The spin of six strongly repelling electrons on a seven-site cluster with 12 bonds

The seven sites have one orbital each, and the 12 bonds are 1–2–…–7, 1–7, 2–5, 2–7, 3–5, 3–6 and 4–7. The Hamiltonian is H = −t Σ hᵢⱼ + U Σ nᵢ↑nᵢ↓, where hᵢⱼ = Σσ (c†ᵢσ cⱼσ + h.c.) hops along a bond. Here t = 1, so energies are in units of t.

This finite Hubbard model holds six electrons, and E(S) is its lowest energy with total spin S. Which spin does the ground state have at large U, and from which U on can that be proved?

Each U that suffices for the proof is rounded up, as are bounds marked ≤. Ratios come from the printed numbers.

The one-electron levels are −3.5569, −1.2224, −0.1408, 0, 1, 1.2014 and 2.7187. The fully polarized state fills the lowest six, for an energy of −2.7187 at any U. There is one hole, and the product of the matrix elements −t is negative around the loop through sites 1, 2 and 7, so Nagaoka's sign condition fails. Let T be the hopping, P project on states with no doubly occupied site, and Q = 1 − P. At U = ∞ only PTP is left.

S | multiplets in P | in Q | lowest of T | lowest of PTP
0 | 35 | 455 | −9.8402 | −2.9423
1 | 63 | 525 | −9.6994 | −3.1658
2 | 35 | 105 | −7.4770 | −3.0000
3 | 7 | 0 | −2.7187 | −2.7187

The triplet wins at U = ∞, and since that state feels no repulsion, its energy E* ≈ −3.1658 is an upper bound at every U. For another spin, let γ be the height of PTP above E*, and κ the depth of T below E*, so that Q(H − E*)Q ≥ U − κ. With B = QTP, the Schur complement shows that this spin lies above E* once U > κ + ‖B(PTP − E*)⁻¹B†‖, and more crudely once U > κ + ‖B‖²/γ. For S = 0 the crude value is about 6.6744 + 25.30/0.2235. Keeping all of QHQ gives the exact U at which the spin passes E*. Each value is rounded up and verified (0.1 s in all), and covers every larger U. S = 3 has no states in Q, and stays above E*.

S | κ | γ | ‖B‖² | U that suffices: crude | with the resolvent | with all of QHQ
0 | 6.6744 | 0.2235 | 25.30 | 120 | 97.5 | 89.8
2 | 4.3112 | 0.1658 | 15.88 | 101 | 85 | 79.6

So the ground state is a triplet for every U ≥ 89.8. The crude test asks for 1.34 times that, and the resolvent for 1.09 times. The limit is set by S = 0, although S = 2 comes closer at U = ∞. The triplet's own energy is lower at finite U, and an upper bound found at one U holds for all smaller U. Using it in place of E* extends the proof a step at a time.

from U | E(1) ≤ | first other spin to reach it | proved down to U
89.8 | −3.3831 | 0 | 45
45 | −3.5979 | 0 | 29.9
29.9 | −3.8127 | 0 | 22.2
22.2 | −4.0307 | 0 | 17.5
17.5 | −4.2525 | 0 | 14.3
14.3 | −4.4793 | 0 | 11.9
11.9 | −4.7194 | 0 | 10.1
10.1 | −4.9615 | 0 | 8.59

Together these prove S = 1 for all U ≥ 8.59, where we stop. Uncertified values of E(S) − E*, for the spins that depend on U, are:

U | S = 0 | S = 1 | S = 2
2 | −4.522 | −4.735 | −2.972
5 | −2.784 | −3.076 | −1.875
10 | −1.557 | −1.811 | −1.037
20 | −0.735 | −0.957 | −0.474
50 | −0.174 | −0.389 | −0.097
100 | 0.023 | −0.195 | 0.034
200 | 0.123 | −0.098 | 0.100

Other electron numbers N < 7 go the same way.

N | E* | other S | κ | γ | ‖B‖² | U with the resolvent | with all of QHQ
2 | −5.9306 (S = 0) | 1 | −1.1513 | 1.1513 | 0.00 | 0 | 0
3 | −6.2925 (S = 1/2) | 3/2 | −1.3724 | 1.3724 | 0.00 | 0 | 0
4 | −5.6819 (S = 1) | 0 | 3.8767 | 0.0188 | 21.89 | 914 | 907
4 | the same | 2 | −0.7618 | 0.7618 | 0.00 | 0 | 0
5 | −4.7511 (S = 1/2) | 3/2 | 3.7259 | 0.0972 | 17.83 | 144 | 139
5 | the same | 5/2 | −0.8310 | 0.8310 | 0.00 | 0 | 0